Is there a gap in a four-state chain with the moves 21 ↔ 30 and 23 ↔ 32?

Each site of an infinite chain has the states |0⟩, |1⟩, |2⟩, |3⟩, and H = Σhᵢ, where hᵢ acts on 2 consecutive sites as P₁ + P₂ + 2P₃, with orthogonal projectors on
P₁: 2|21⟩ − |30⟩
P₂: 3|23⟩ − |32⟩
P₃: the span of |11⟩, |20⟩, |31⟩
Bound Δ, the infimum of the positive spectrum over all finite defects and domain walls between zero-energy states.

All bounds are rounded outwards (lower ones down, upper ones up). The percentage width comes from the printed bounds.

The moves conserve the counts N(1) − N(2) and N(1) + N(3). Up to period 3, the repeating patterns on which no term acts are 0, 2, 3, 01 and 001.

Upper bounds. H maps a finite defect in such patterns only to other shapes and positions of it, and any positive level among these is at least Δ (z is the Bloch phase per step, tried at ±1). A search of hundreds of defects for low levels gave these examples:
- …222 3 222… only hops, in steps of 1. On it 10H = 10 − 3z − 3z⁻¹. At z = 1 this is 2/5.
- …000 211 000… and …000 301 000… form a closed class, which stays in place. On it 5H = [[14,−2], [−2,1]]. Here the lowest level is (15 − √185)/10 ≤ 0.1399.
- …000 33 000…, …000 321 000… and …000 231 000… form a closed class, which stays in place. On it 10H = [[2,−4,0], [−4,9,−3], [0,−3,29]]. Here the lowest level is at most 0.0130378, a root of 25x³ − 100x² + 78x − 1.

On 3 sites, h₁+h₂ splits the strings on which it acts into connected classes:
011 (and 16 more with this spectrum): 2
021 030 (and 6 more with this spectrum): [[4,−2], [−2,1]]/5, eigenvalues 0, 1
111 (and 1 more with this spectrum): 4
211 301: [[14,−2], [−2,1]]/5, characteristic polynomial 5x² − 15x + 2, eigenvalues (15 − √185)/10, (15 + √185)/10
221 230 320: [[8,−4,0], [−4,11,−3], [0,−3,21]]/10, characteristic polynomial 50x³ − 200x² + 231x − 72, eigenvalues 0.504, 1.30, 2.19
223 232 322 (and 1 more with this spectrum): [[9,−3,0], [−3,10,−3], [0,−3,1]]/10, eigenvalues 0, 7/10, 13/10
231 321 330: [[29,−3,0], [−3,9,−4], [0,−4,2]]/10, characteristic polynomial 25x³ − 100x² + 78x − 1, eigenvalues 0.0130, 1.04, 2.95

Lower bounds. Let εₘ be the least nonzero level of m consecutive terms with open ends. Terms more than 1 apart commute, so their products are ≥ 0, and ‖h‖ ≤ 2. Squaring the block and adding its translates, as Knabe did, then gives Δ ≥ (mεₘ − 2)/(m − 1), which no length below makes positive. More flexibly, a semidefinite program makes Σᵢⱼhᵢhⱼ/(m − |i − j|) − γΣhᵢ/m + Y⊗1 − 1⊗Y ≥ 0 on the block, where Y acts on the excited states of m − 1 terms, within each class of strings that they connect. Over all translates Y cancels and only distant products are missing, so H² ≥ γH and Δ ≥ γ.
m | largest matrix | εₘ ≥ | in the class of | unknowns in Y | γ | seconds
2 | 3 | 0.0130 | 231 | 5 | fails (≈ −0.14) | 0.03
3 | 6 | 0.0130 | 0231 | 47 | 0.01248 | 0.5
4 | 10 | 0.0130 | 00231 | 302 | 0.0130377 | 2
5 | 20 | 0.0130 | 000231 | – | not run | 0.4

What mattered at m = 4. Each version of that inequality is limited by a worst block state (uncertified), whose products at distance 0, 1, … add up to about the best γ, in units of its energy. With Y = 0 it has 27, 38, 26, 9% of its energy on successive terms (averaged over degenerate states), whereas Y forces equal shares.
version | % of its energy in the leading parts of h | products by distance | γ
Y = 0 | P₂: 62, P₃: 34, P₁: 4 | 1.338, −1.759, ≈0, ≈0 | none
no products beyond distance 1 | P₂: 66, P₃: 29, P₁: 5 | 1.291, −1.324 | none
full | P₂: 65, P₃: 30, P₁: 5 | 1.2964, −1.2834, ≈0, ≈0 | 0.0130377

So 0.0130377 ≤ Δ ≤ 0.0130378, a width of under 0.001% of the upper bound.